A moment hierarchy for spins 1 on an 11-site fragment of the kagome lattice

All 11 sites have spin s = 1. H = Σ J Sᵢ·Sⱼ over 14 bonds:
J = 1 on 1–2, 2–3, 2–5, 3–4, 3–5, 5–7, 5–8, 6–7, 6–10, 7–8, 7–10, 8–9, 8–11, 9–11
It has 177,147 states and 16 site symmetries. Enclose its ground-state energy E₀.

Bounds are rounded outwards (lower ones down, upper ones up). Gaps and percentages come from the printed bounds.

Luttinger–Tisza. As a matrix, J + diag(μ) ⪰ 0 for μ = 1 on {1,4,6,9,10,11} and 2 on {2,3,5,7,8}. Then H + ½Σ μSᵢ² is a sum of squares, and E₀ ≥ −½Σ μ s(s+1) = −½(6×1×2 + 5×2×2) ≥ −16.000. With s² instead, unentangled states have ⟨H⟩ ≥ −8.000.

Or split H into solvable pieces and their symmetry images, and add up the minima. S(A) sums the spins on the sites A:
  0.5 S₂·S(1,3,5) ≥ −0.5×1×(3 + 1) = −2; likewise S₃·S(2,4,5)
  0.5 S₂·S(1,5) ≥ −0.5×1×(2 + 1) = −1.5; likewise S₃·S(4,5)
  0.5 S(5,7,8)² ≥ 0
  0.5 S(6,7,10)² ≥ 0; likewise S(8,9,11)²
Pairs in several pieces get their full J: 2×0.5 = 1 on 1–2, 2–3, 2–5 (and pairs equivalent by symmetry). Subtract the squares' s(s+1) terms, 4.5×2 = 9. So E₀ ≥ −2×2 − 2×1.5 − 9 = −16.

From above, couple spins of sizes a and b to c (a ⊗ b → c), step by step. In a coupled state Sᵢ acts as gᵢS(A) (projection theorem), with g = 1 at first. Joining A to B adds the energy K times the product S(A)·S(B), where K = Σ J gᵢgⱼ over the bonds between them:
  Align S(4,5) to 2: g = 1/2.
  S₁ with S₂, 1 ⊗ 1 → 0: product (0 − 2 − 2)/2 = −2, K = 1, energy −2.
  S₆ with S₇, 1 ⊗ 1 → 1: product (2 − 2 − 2)/2 = −1, K = 1, energy −1; g scales by 1/2 and 1/2.
  S₉ with S₁₁, 1 ⊗ 1 → 1: product (2 − 2 − 2)/2 = −1, K = 1, energy −1; g scales by 1/2 and 1/2.
  S(6,7) with S₁₀, 1 ⊗ 1 → 0: product (0 − 2 − 2)/2 = −2, K = 2×1×(1/2) = 1, energy −2.
  S₃ with S(4,5), 1 ⊗ 2 → 1: product (2 − 2 − 6)/2 = −3, K = 2×1×(1/2) = 1, energy −3; g scales by (2 − 3)/2 = −1/2 and 3/2.
  S(3,4,5) with S(9,11), 1 ⊗ 1 → 2: product (6 − 2 − 2)/2 = 1, K = 0, energy 0; g scales by 1/2 and 1/2.
  S(3,4,5,9,11) with S₈, 2 ⊗ 1 → 1: product (2 − 6 − 2)/2 = −3, K = 1×(3/8) + 2×1×(1/4) = 0.875, energy −2.625.
So E₀ ≤ −2×2 − 2×1 − 3 − 2.625 = −11.625, with S = 1 carried by S(3,4,5,8,9,11).

Matrix-product states of spin 1 keeping 10, 27 and 28 multiplets (0.6 s) certify E₀ ≤ −12.716, −12.717 and −12.717. From below, minimize ⟨H⟩ over moments that obey ⟨O†O⟩ ≥ 0 for O in a growing span of operators, and two commutator conditions that any ground state meets. Quadratics are Sᵢ·Sⱼ, Sᵢ×Sⱼ and the symmetric traceless tensors SᵢᵃSⱼᵇ (also with i = j). Gaps are relative to the best trial energy, −12.717:
  the identity and the 11 spins, which is Luttinger–Tisza with the best μ (17 moments, <0.1 s): E₀ ≥ −16.000, gap 26%
  + quadratics on the 14 bonds (121 moments, <0.1 s): E₀ ≥ −13.249, gap 4.2%
  + quadratics on 30 pairs within distance 2 (215 moments, 0.1 s): E₀ ≥ −13.168, gap 3.5%
  + quadratics on all 55 pairs (286 moments, 0.2 s): E₀ ≥ −13.122, gap 3.2%
  + ⟨[H, Sᵢ·Sⱼ×Sₖ]⟩ = 0 (286 moments, 0.1 s): E₀ ≥ −13.080, gap 2.9%
  + ⟨[O†, [H, O]]⟩ ≥ 0 (286 moments, 0.5 s): E₀ ≥ −13.030, gap 2.5%
  + Sᵢ(Sⱼ·Sₖ) and Sᵢ·Sⱼ×Sₖ on connected sites (695 moments, 0.8 s): E₀ ≥ −12.755, gap 0.30%
So −1.1596 ≤ E₀/11 ≤ −1.1560. Entanglement gains at least −8 + 12.717 = 4.717, and the enclosure's width, 0.038, is 0.81% of that.

The quadratics gain 2.878 in reaching −13.122. That bound falls to −13.222 (3% of the gain lost) without Sᵢ·Sⱼ, falls to −14.730 (56% of the gain lost) without Sᵢ×Sⱼ and falls to −13.165 (1% of the gain lost) without the tensors.

Uncertified mean ⟨Sᵢ·Sⱼ⟩ in the last relaxation (trial state in brackets), for 25 of the 55 pairs:
  distance 1: −1.754 (−1.758) on 2 pairs like 1–2, −0.399 (−0.381) on 2–3, −0.734 (−0.731) on 2 pairs like 2–5, −0.744 (−0.731) on 2 pairs like 5–7, −0.866 (−0.879) on 4 pairs like 6–7, −1.016 (−1.000) on 2 pairs like 6–10, −0.396 (−0.381) on 7–8
  distance 2: 0.340 (0.319) on 2 pairs like 1–3
  distance 3: −0.405 (−0.381) on 1–4
  distance 4: 0.102 (0.119) on 8 pairs like 1–6
The pieces' gap of 26% arises as the trial state's unrounded correlations give 0.5 S₂·S(1,3,5) ≈ −1.43 against −2, 0.5 S₂·S(1,5) ≈ −1.24 against −1.5, 0.5 S(5,7,8)² ≈ 1.2 against 0 and 0.5 S(6,7,10)² ≈ 0.24 against 0.

With ⟨H⟩ at most the trial energy, quadratics and commutators certify that in any ground state ⟨Sᵢ·Sⱼ⟩ on 2–3 is in [−1.111, 0.171], which leaves its sign open. Likewise S(S+1) ≤ 4.8, so the total spin is at most 1.